A polyomino of 13 squares in the magnetic field B = 1.5

■ · · ■
■ ■ ■ ■
■ ■ ■ ■
■ ■ ■ ·

These unit squares have the origin at the picture's lower left corner. Bound the lowest eigenvalue λ₁ of the continuum (−i∇ − A)², with curl A = B and hard walls.

Bounds, including that on |A|, are rounded outwards (lower ones down, upper ones up). Percentages come from the printed bounds.

The flux is 1.5×13/2π = 3.10 quanta. Take A = B(−0.5y + 1, 0.5x − 1).

hull corner | A/B | squared
(0, 4) | (−1, −1) | 2
(0, 0) | (1, −1) | 2
(3, 0) | (1, 0.5) | 1.25
(4, 1) | (0.5, 1) | 1.25
(4, 4) | (−1, 1) | 2

So |A| ≤ 1.42B, and by the triangle inequality no √λₙ moves faster than 1.42 per unit of B. If the bound so carried for level n exceeds Ritz value n − 1, Lehmann–Goerisch restores tight lower bounds below n. Each step thus spends at least one level. At B = 0, where Lehmann–Goerisch starts the chain from Liu's bound on a higher level, 1.9248 ≤ λ₁ ≤ 1.9250. Each row carries one bound to the next field, checks it against the Ritz value below it, and encloses λ₁ there.

at the old B | new B | carried bound | Ritz | λ₁
λ₂₃ ≥ 29.20 | 0.05 | (√29.20 − 0.071)² ≥ 28.43 | λ₂₂ ≤ 28.01 | 1.925 to 1.926
λ₂₂ ≥ 27.74 | 0.14 | (√27.74 − 0.1278)² ≥ 26.41 | λ₂₁ ≤ 26.23 | 1.928 to 1.929
λ₂₁ ≥ 26.06 | 0.18 | (√26.06 − 0.0568)² ≥ 25.48 | λ₂₀ ≤ 25.27 | 1.930 to 1.931
λ₂₀ ≥ 25.14 | 0.22 | (√25.14 − 0.0568)² ≥ 24.57 | λ₁₉ ≤ 24.35 | 1.932 to 1.933
λ₁₉ ≥ 24.19 | 0.24 | (√24.19 − 0.0284)² ≥ 23.91 | λ₁₈ ≤ 23.68 | 1.934 to 1.935
λ₁₈ ≥ 23.49 | 0.39 | (√23.49 − 0.213)² ≥ 21.47 | λ₁₇ ≤ 21.30 | 1.949 to 1.950
λ₁₆ ≥ 20.86 | 0.52 | (√20.86 − 0.1846)² ≥ 19.20 | λ₁₅ ≤ 19.11 | 1.968 to 1.969
λ₁₄ ≥ 18.69 | 0.61 | (√18.69 − 0.1278)² ≥ 17.60 | λ₁₃ ≤ 17.47 | 1.985 to 1.986
λ₁₃ ≥ 17.41 | 0.68 | (√17.41 − 0.0994)² ≥ 16.59 | λ₁₂ ≤ 16.48 | 1.999 to 2.001
λ₁₂ ≥ 16.41 | 0.77 | (√16.41 − 0.1278)² ≥ 15.39 | λ₁₁ ≤ 15.25 | 2.021 to 2.022
λ₁₁ ≥ 15.22 | 0.93 | (√15.22 − 0.2272)² ≥ 13.49 | λ₁₀ ≤ 13.42 | 2.064 to 2.065
λ₁₀ ≥ 13.34 | 0.98 | (√13.34 − 0.071)² ≥ 12.82 | λ₉ ≤ 12.70 | 2.079 to 2.081
λ₉ ≥ 12.66 | 1.07 | (√12.66 − 0.1278)² ≥ 11.76 | λ₈ ≤ 11.71 | 2.109 to 2.110
λ₈ ≥ 11.60 | 1.14 | (√11.60 − 0.0994)² ≥ 10.93 | λ₇ ≤ 10.85 | 2.133 to 2.134
λ₇ ≥ 10.77 | 1.22 | (√10.77 − 0.1136)² ≥ 10.03 | λ₆ ≤ 9.876 | 2.163 to 2.164
λ₆ ≥ 9.811 | 1.45 | (√9.811 − 0.3266)² ≥ 7.871 | λ₅ ≤ 7.781 | 2.259 to 2.260
λ₅ ≥ 7.758 | 1.5 | (√7.758 − 0.071)² ≥ 7.367 | λ₄ ≤ 7.040 | 2.28238 to 2.28250

After 17 steps with 1476 quintic functions (9.1 s), 2.28238 ≤ λ₁ ≤ 2.28250, a width of 0.034% of the magnetic shift, which is about 2.28250 − 1.9248 = 0.3577. Also 3.700 ≤ λ₂ ≤ 3.701 and 5.407 ≤ λ₃ ≤ 5.409. The Landau bound λ₁ ≥ B reaches 66% of λ₁, and the diamagnetic bound, which is the field-free 1.9248, reaches 84%. Uncertified, the field-free state has the position covariance C ≈ [0.444, 0.047; 0.047, 0.296], so its shift B² det C/tr C ≈ 0.393 in the best linear gauge is 1.10 times the true one.